Anticommuting sets for the XYZ model on an open chain of three sites

Each site has a spin ½ with Pauli matrices X, Y, Z, and a string is a product of these. Enclose the lowest eigenvalue E₀ of
  (a) H = X₁X₂ + X₂X₃ + 4Y₁Y₂ + 4Y₂Y₃ + 4Z₁Z₂ + 4Z₂Z₃
  (b) H = −3X₁X₂ − 3X₂X₃ − 2Y₁Y₂ − 2Y₂Y₃ + 3Z₁Z₂ + 3Z₂Z₃

Bounds are rounded outwards (lower ones down, upper ones up). Percentages come from the rounded numbers as printed.

(a) Giving each term its own lowest eigenvalue, E₀ ≥ −18. These terms anticommute:
  X₁X₂ with Y₂Y₃, Z₂Z₃
  X₂X₃ with Y₁Y₂, Z₁Z₂
  Y₁Y₂ with Z₂Z₃
  Y₂Y₃ with Z₁Z₂
A sum Σ aP of mutually anticommuting strings squares to Σ a², so it is at least −√(Σ a²). Splitting the terms into such groups,
  4Z₁Z₂ + 4Y₂Y₃ ≥ −√(16 + 16) = −4√2
  4Y₁Y₂ + 4Z₂Z₃ ≥ −√(16 + 16) = −4√2
  X₁X₂ + X₂X₃ ≥ −2 (term by term)
and E₀ ≥ −2 − 8√2 ≥ −13.3138.

Putting a = ⟨P⟩ gives Σ⟨P⟩² ≤ 1 on any such set. These inequalities can be added with weights, even where the sets overlap. The weighted sets
  1 × {X₂X₃, Z₁Z₂}
  4 × {Y₁Y₂, Z₂Z₃}
  1 × {X₁X₂, Y₂Y₃}
  3 × {Y₂Y₃, Z₁Z₂}
add up to ⟨X₁X₂⟩² + ⟨X₂X₃⟩² + 4⟨Y₁Y₂⟩² + 4⟨Y₂Y₃⟩² + 4⟨Z₁Z₂⟩² + 4⟨Z₂Z₃⟩² ≤ 9. By Cauchy–Schwarz, with each squared coupling divided by its coefficient in that sum,
  ⟨H⟩² ≤ 9·(1 + 1 + 16/4 + 16/4 + 16/4 + 16/4) = 162,
so E₀ ≥ −9√2 ≥ −12.7280.

For an upper bound, take the state (unnormalized, with Z = 1 on ↑):
  |↑↑↑⟩ + 3|↑↓↓⟩ − 7|↓↑↓⟩ + 3|↓↓↑⟩ on sites 1, 2 and 3, with ⟨X₁X₂⟩ = ⟨X₂X₃⟩ = −9/17, ⟨Y₁Y₂⟩ = ⟨Z₁Z₂⟩ = ⟨Y₂Y₃⟩ = ⟨Z₂Z₃⟩ = −12/17
This gives ⟨H⟩ = −9/17 − 9/17 + 4·(−12/17) + 4·(−12/17) + 4·(−12/17) + 4·(−12/17) = −210/17 ≤ −12.3529.

Hence −12.7280 ≤ E₀ ≤ −12.3529, a gap of 3.0% of the trial energy's depth below the spectrum's mean (at 0). Numerically (uncertified) E₀ ≈ −12.3578, so the lower bound has 99% of the slack.

(b) Term by term, E₀ ≥ −16. Grouping the terms,
  −3X₁X₂ + 3Z₂Z₃ ≥ −√(9 + 9) = −3√2
  3Z₁Z₂ − 2Y₂Y₃ ≥ −√(9 + 4) = −√13
  −2Y₁Y₂ − 3X₂X₃ ≥ −√(4 + 9) = −√13
and E₀ ≥ −3√2 − 2√13 ≥ −11.4538.

The weighted sets
  3 × {X₂X₃, Z₁Z₂}
  1 × {X₁X₂, Z₂Z₃}
  2 × {Y₁Y₂, Z₂Z₃}
  2 × {X₁X₂, Y₂Y₃}
add up to 3⟨X₁X₂⟩² + 3⟨X₂X₃⟩² + 2⟨Y₁Y₂⟩² + 2⟨Y₂Y₃⟩² + 3⟨Z₁Z₂⟩² + 3⟨Z₂Z₃⟩² ≤ 8. By Cauchy–Schwarz,
  ⟨H⟩² ≤ 8·(9/3 + 9/3 + 4/2 + 4/2 + 9/3 + 9/3) = 128,
so E₀ ≥ −8√2 ≥ −11.3138.

For an upper bound, take the state:
  |↑↑↓⟩ + 2|↑↓↑⟩ + |↓↑↑⟩ on sites 1, 2 and 3, with ⟨X₁X₂⟩ = ⟨Y₁Y₂⟩ = ⟨X₂X₃⟩ = ⟨Y₂Y₃⟩ = 2/3, ⟨Z₁Z₂⟩ = ⟨Z₂Z₃⟩ = −2/3
This gives ⟨H⟩ = −3·(2/3) − 3·(2/3) − 2·(2/3) − 2·(2/3) + 3·(−2/3) + 3·(−2/3) = −32/3 ≤ −10.6666.

Hence −11.3138 ≤ E₀ ≤ −10.6666, a gap of 6.1% of the trial energy's depth below the spectrum's mean (at 0). Numerically E₀ ≈ −10.7178, so the lower bound has 92% of the slack.